A local average in the Ising antiferromagnet in a field on the bilayer honeycomb lattice with two types of bond

The infinite bilayer honeycomb lattice has sites A, B, C and D in each cell (x,y). With a bare letter meaning cell 0, the bonds of type 1 are the translates of A–B, A–C, A–C(−1,0), A–C(0,−1), B–D, B–D(−1,0) and B–D(0,−1); those of type 2 are the translates of C–D. Each site has a spin + or −, and δᵢⱼ is 1 for equal spins and 0 otherwise, while uᵢ is 1 for + and 0 for −. The Boltzmann weight has a factor (2/3)^δᵢⱼ for each bond of type 1, (1/2)^δᵢⱼ for each bond of type 2 and 4^uᵢ for each site. Up to a shift of the energy's zero, that is H = −ΣJσᵢσⱼ − hΣσᵢ with βJ₁ = −0.203, βJ₂ = −0.347 and βh = 0.693. Bound ⟨uᵢ⟩ on site C, averaged over the lattice's symmetries, in any periodic Gibbs state.

Bounds are rounded outwards (lower ones down, upper ones up), and the gaps between them come from the printed numbers.

Averaging over lattice symmetries keeps a state Gibbs. In a Gibbs state any finite set of free sites has Boltzmann probabilities given its boundary (the Dobrushin–Lanford–Ruelle equations), but the boundary's distribution is unknown. So any quantity's average lies between its least and greatest conditional mean, and terms that average to zero by symmetry may be added to it first. The tables give these conditional means, with one boundary state for each distinct row of means, and in each ⟨X⟩ is the wanted average.

Let site 0 = C be free, with the boundary 1 = A, 2 = A(1,0), 3 = A(0,1), 4 = D. Take X = u₀ and Y = u₄. By symmetry ⟨X⟩ = ⟨Y⟩.
boundary | odds +:− | X | Y | X − (1/4)(X − Y) | X − (1/10)(X − Y)
++++ | 16:27 | 16/43 | 1 | 0.529 | 0.435
+++− | 64:27 | 64/91 | 0 | 48/91 | 0.633
++−+ | 4:3 | 4/7 | 1 | 0.679 | 0.614
++−− | 16:3 | 16/19 | 0 | 0.632 | 0.758
+−−+ | 3:1 | 3/4 | 1 | 0.813 | 0.775
+−−− | 12:1 | 12/13 | 0 | 0.692 | 0.831
−−−+ | 27:4 | 27/31 | 1 | 0.903 | 137/155
−−−− | 27:1 | 27/28 | 0 | 0.723 | 0.868
X − (1/4)(X − Y) is least at +++−, so ⟨X⟩ ≥ 48/91. X − (1/10)(X − Y) is greatest at −−−+, so ⟨X⟩ ≤ 137/155.

Let sites 0 = C(−1,0) and 1 = A be free, with the boundary 2 = A(−1,0), 3 = A(−1,1), 4 = D(−1,0), 5 = B, 6 = C, 7 = C(0,−1). Take X = u₀, Y = u₄, V = u₁ and W = (u₂ + u₃)/2. By symmetry ⟨X⟩ = ⟨Y⟩ and ⟨V⟩ = ⟨W⟩.
boundary | odds ++:+−:−+:−− | X | Y | V | W | X − (1/4)(X − Y) − (3/19)(V − W) | X − (2/9)(X − Y) − (9/35)(V − W)
++++++ | 256:324:432:243 | 116/251 | 1 | 0.548 | 1 | 0.668 | 0.698
+++++− | 64:36:108:27 | 20/47 | 1 | 172/235 | 1 | 0.611 | 0.622
++++−− | 16:4:27:3 | 2/5 | 1 | 43/50 | 1 | 0.572 | 0.569
+++−−− | 144:16:243:12 | 32/83 | 1 | 387/415 | 1 | 0.550 | 0.539
++−+++ | 1024:1296:432:243 | 464/599 | 0 | 0.48614 | 1 | 0.662 | 0.73462
++−++− | 256:144:108:27 | 80/107 | 0 | 364/535 | 1 | 0.611 | 0.664
++−+−− | 64:16:27:3 | 8/11 | 0 | 91/110 | 1 | 0.573 | 0.610
++−−−− | 576:64:243:12 | 128/179 | 0 | 819/895 | 1 | 492/895 | 0.578
+−++++ | 64:81:48:27 | 29/44 | 1 | 28/55 | 1/2 | 0.743 | 0.733
+−+++− | 16:9:12:3 | 5/8 | 1 | 7/10 | 1/2 | 0.687 | 0.657
+−++−− | 12:3:9:1 | 3/5 | 1 | 21/25 | 1/2 | 0.646 | 0.601
+−+−−− | 108:12:81:4 | 24/41 | 1 | 189/205 | 1/2 | 0.622 | 0.569
+−−+++ | 256:324:48:27 | 116/131 | 0 | 304/655 | 1/2 | 0.670 | 0.698
+−−++− | 64:36:12:3 | 20/23 | 0 | 76/115 | 1/2 | 0.627 | 0.635
+−−+−− | 48:12:9:1 | 6/7 | 0 | 57/70 | 1/2 | 0.593 | 0.586
+−−−−− | 432:48:81:4 | 96/113 | 0 | 513/565 | 1/2 | 0.573 | 0.556
−−++++ | 192:243:64:36 | 87/107 | 1 | 256/535 | 0 | 0.784 | 0.732
−−+++− | 48:27:16:4 | 15/19 | 1 | 64/95 | 0 | 0.736 | 0.663
−−++−− | 108:27:36:4 | 27/35 | 1 | 144/175 | 0 | 0.699 | 0.611
−−+−−− | 243:27:81:4 | 54/71 | 1 | 324/355 | 0 | 0.676 | 0.579
−−−+++ | 192:243:16:9 | 87/92 | 0 | 52/115 | 0 | 0.638 | 0.619
−−−++− | 48:27:4:1 | 15/16 | 0 | 13/20 | 0 | 0.600 | 0.562
−−−+−− | 108:27:9:1 | 27/29 | 0 | 117/145 | 0 | 0.571 | 0.517
−−−−−− | 972:108:81:4 | 216/233 | 0 | 0.904 | 0 | 0.553 | 0.489
X − (1/4)(X − Y) − (3/19)(V − W) is least at ++−−−−, so ⟨X⟩ ≥ 492/895. X − (2/9)(X − Y) − (9/35)(V − W) is greatest at ++−+++, so ⟨X⟩ ≤ 0.7347.

Using every such identity gives a linear program for the boundary states' probabilities. Each row below adds one set of free sites, which replaces any that it contains. Gaps are relative to |⟨uᵢ⟩ − 1/2|, the distance from random states, which is 0.143 at the last row's midpoint.
region added | unknowns | ⟨uᵢ⟩ ≥ | ⟨uᵢ⟩ ≤ | gap | time
each single site | 16 | 0.603 | 0.664 | 43% | <0.01 s
C, D | 21 | 0.624 | 0.653 | 20% | <0.01 s
C(−1,0), A | 53 | 0.636 | 0.651 | 10% | 0.01 s
A, B | 66 | 0.636 | 0.651 | 10% | 0.02 s
C(−1,0), D(−1,0), A | 85 | 0.6399 | 0.6467 | 4.8% | 0.02 s
C(−1,0), A, B | 144 | 0.6400 | 0.6465 | 4.5% | 0.04 s
C(−1,0), D(−1,0), A, B | 76 | 0.6400 | 0.6465 | 4.5% | 0.01 s
C(0,−1), C(−1,0), A, B, C | 180 | 0.6401 | 0.6455 | 3.8% | 0.06 s
C(0,−1), D(0,−1), C(−1,0), D(−1,0), A, B | 392 | 0.6422 | 0.6447 | 1.7% | 0.4 s
C(0,−1), D(0,−1), C(−1,0), D(−1,0), A, B, C | 1,056 | 0.6422 | 0.6445 | 1.6% | 12 s

In row 7, the range is [0.5464, 0.8265] from one region and its own symmetries alone, [0.6252, 0.6585] with identities between single sites and [0.6399, 0.6466] with those between pairs. With the weight (2/3)^(δᵢⱼ) changed to w^(δᵢⱼ), row 7 gives [0.5309, 0.6422] at w = 1/3, [0.5925, 0.6256] at w = 1/2, [0.6737, 0.6748] at w = 4/5 and [0.6933, 0.6936] at w = 7/8.